Building Bazley's bound for ¹Σg⁺ and ³Σu⁺ in two electrons on three charges 1/2 (line, R = 2.5 bohr)

Two electrons move in the continuum around fixed point charges: X(1), X(2) and X(3) lie on a line in that order, with spacing R, where R = 2.5. In atomic units Ĥ = h₁ + h₂ + 1/r₁₂, with h = −∇²/2 − (1/2)/r_X(1) − (1/2)/r_X(2) − (1/2)/r_X(3). Energies omit the Coulomb energy among the centres, 2·(1/4)/2.5 + (1/4)/5 = 0.25. The point group is D∞h, of whose rotations about the z axis only multiples of 45° are used to sort the states. In each of the sectors ¹Σg⁺ (totally symmetric) and ³Σu⁺ (transforming like z), the levels are E₀ ≤ E₁ ≤ …, with each multiplet counted once. Which configurations carry the lower bound on E₀?

Bounds are rounded outwards (lower ones down, upper ones up). Gaps and percentages come from the printed numbers.

The states of h below −0.055 are counted by the eigenvalues above 1 of its Birman–Schwinger kernel. Expanding that in 1518 Sturmians, with a bound on the rest, shows that eigenvalue number 31 is at most 0.953, so there are only 30: 6×σg + 4×σu + 4×πu + 2×πg + 2×δg + δu + φu. Gaussian orbitals |i⟩ approximate those, and 3×σg + πg + δg + 2×πu + 2×σu more, marked °, allow for correlation. Bounds on their residuals prove h ≥ Σ eᵢ|i⟩⟨i| − 0.055(1 − P), where P projects on all 43. These are the main ones used below, with their radius about the centre of charge, their mean inverse distance from each kind of centre (which shows where they sit) and their e:

orbital | √⟨r²⟩ | ⟨1/r_X(1)⟩ | ⟨1/r_X(2)⟩ | e
1σg | 2.47 | 0.41 | 0.62 | −0.4986
1σu | 3.63 | 0.44 | 0.34 | −0.3303
1πu | 4.76 | 0.23 | 0.27 | −0.2177
2σg | 6.07 | 0.22 | 0.30 | −0.1916
3σg | 6.5 | 0.23 | 0.20 | −0.1471
2σu | 8.9 | 0.17 | 0.15 | −0.1303
2πu | 11 | 0.12 | 0.14 | −0.1059
4σg | 12 | 0.11 | 0.14 | −0.0961
3σu | 12 | 0.10 | 0.10 | −0.0729
5πu° | 9.2 | 0.24 | 0.24 | −0.0116
5σu° | 7.8 | 0.38 | 0.31 | −0.0102
8σg° | 9.1 | 0.26 | 0.46 | 0.0026

Without repulsion a configuration has its bare energy, the sum of its e. A state with an electron outside P is only known to lie above −0.4986 − 0.055 = −0.5536, a ceiling on every bound from these orbitals. Bazley's projection restores part of the repulsion: by Cauchy–Schwarz, 1/r₁₂ is at least the operator that is (Q r₁₂ Q)⁻¹ on a set Q of configurations and 0 elsewhere, so that replacement lowers every level. A bound is set either by an eigenvalue of the matrix inside Q or by something left outside. Q starts from the lowest configuration. Each later step adds the lowest one outside if that holds the bound down, and otherwise the one that gains most at that step. The first few give a certificate: with their bare energies D on a diagonal and a rounded matrix M ≥ Q r₁₂ Q, completing squares in D + M⁻¹ − x leaves as many negative ones as there are eigenvalues below x. That is done with the exact M⁻¹ and shown rounded, without terms under 0.0005, and rounding M and x can leave it a little below the table's row for the same configurations. The conclusions use each table's last row, and not these short certificates.

¹Σg⁺ has 9·10/2 (σg⊗σg) + 6·7/2 (σu⊗σu) + 6·7/2 (πu⊗πu) + 3·4/2 (πg⊗πg) + 3·4/2 (δg⊗δg) + 1·2/2 (δu⊗δu) + 1·2/2 (φu⊗φu) = 101 configurations. From above, 256 correlated Gaussians give −0.6689, which leaves 0.3283 to recover from bare (1σg)².

added to Q | its bare energy | bound set by | E₀ ≥ | recovered
(1σg)² | −0.4986 − 0.4986 = −0.9972 | 1σg 2σg | −0.6902 | 93.5%
1σg 2σg | −0.4986 − 0.1916 = −0.6902 | Q's matrix | −0.6826 | 95.8%
(1πu)² | −0.2177 − 0.2177 = −0.4354 | Q's matrix | −0.6810 | 96.3%
1σg 8σg° | −0.4986 + 0.0026 = −0.4960 | Q's matrix | −0.6799 | 96.6%
(1σu)² | −0.3303 − 0.3303 = −0.6606 | Q's matrix | −0.6791 | 96.9%
1πu 2πu | −0.2177 − 0.1059 = −0.3236 | Q's matrix | −0.6786 | 97.0%
1πu 5πu° | −0.2177 − 0.0116 = −0.2293 | Q's matrix | −0.6781 | 97.2%
all 101 |  | Q's matrix | −0.6733 | 98.7%

For the first three, with x = −0.683:

rows of M | rows of M⁻¹, to four decimals | diagonal of D + M⁻¹ − x
3.18  −0.93  0.42 | 0.3315  0.0502  −0.0178 | 0.0173
−0.93  5.92  −0.62 | 0.0502  0.1784  0.0147 | 0.1712
0.42  −0.62  6.07 | −0.0178  0.0147  0.1675 | 0.4151

The quadratic form is about 0.415(v₃ − 0.043v₁ + 0.036v₂)² + 0.171(v₂ + 0.298v₁)² + 0.0014v₁². Outside Q nothing is below (1σu)² at −0.6606, so E₀ ≥ −0.683, against the table's −0.6810.

³Σu⁺ has 9·6 (σg⊗σu) + 6·3 (πu⊗πg) + 3·1 (δg⊗δu) = 75 configurations. From above, 256 correlated Gaussians give −0.6084, which leaves 0.2205 to recover from bare 1σg 1σu.

added to Q | its bare energy | bound set by | E₀ ≥ | recovered
1σg 1σu | −0.4986 − 0.3303 = −0.8289 | 1σg 2σu | −0.6289 | 90.7%
1σg 2σu | −0.4986 − 0.1303 = −0.6289 | Q's matrix | −0.6178 | 95.7%
1σu 2σg | −0.3303 − 0.1916 = −0.5219 | Q's matrix | −0.6148 | 97.1%
1σu 3σg | −0.3303 − 0.1471 = −0.4774 | Q's matrix | −0.6143 | 97.3%
1σg 5σu° | −0.4986 − 0.0102 = −0.5088 | Q's matrix | −0.6138 | 97.6%
1σu 4σg | −0.3303 − 0.0961 = −0.4264 | Q's matrix | −0.6135 | 97.7%
1σu 8σg° | −0.3303 + 0.0026 = −0.3277 | Q's matrix | −0.6131 | 97.9%
all 75 |  | Q's matrix | −0.6097 | 99.4%

For the first three, with x = −0.616:

rows of M | rows of M⁻¹, to four decimals | diagonal of D + M⁻¹ − x
4.74  −0.73  −1.10 | 0.2211  0.0160  0.0328 | 0.0082
−0.73  8.64  0.71 | 0.0160  0.1179  −0.0094 | 0.1050
−1.10  0.71  7.06 | 0.0328  −0.0094  0.1477 | 0.2418

The quadratic form is about 0.242(v₃ + 0.136v₁ − 0.039v₂)² + 0.105(v₂ + 0.165v₁)² + 0.0008v₁². Outside Q nothing is below 1σg 3σu at −0.5715, so E₀ ≥ −0.616, against the table's −0.6148.

Taking out of the full Q every configuration with an orbital of one symmetry lowers the bounds by:

orbitals | ¹Σg⁺ | ³Σu⁺
σg | 0.3239 (to bare (1σg)²) | 0.2192 (to bare 1σg 1σu)
σu | 0.0012 | 0.2192 (to bare 1σg 1σu)
πu | 0.0046 | 0.0014
πg | 0.0002 | 0.0014
δg | 0.0001 | under 0.0001
δu | under 0.0001 | under 0.0001
φu | under 0.0001 | unused

The full bounds took 18 s. In the vector that attains each (uncertified), the slack comes from the projected repulsion and from replacing h by e. Those two parts reach from the unrounded bound up to that vector's own true energy, and so need not add up to the gap to the Gaussians' upper bound. That gap is also given relative to the ionization energy (the ion's ground energy, from a separate trial function, less this level's upper bound: −0.498 + 0.668 = 0.170 for ¹Σg⁺, −0.498 + 0.608 = 0.110 for ³Σu⁺).

sector | leading weights | true − projected repulsion | ⟨h₁ + h₂⟩ − bare | gap
¹Σg⁺ | (1σg)² 0.822, 1σg 2σg 0.111, (1σu)² 0.049 | 0.2687 − 0.2639 = 0.0048 | 0.0011 | 0.0044 (2.6%)
³Σu⁺ | 1σg 1σu 0.920, 1σg 2σu 0.039, 1σu 2σg 0.027 | 0.1985 − 0.1978 = 0.0007 | 0.0010 | 0.0013 (1.2%)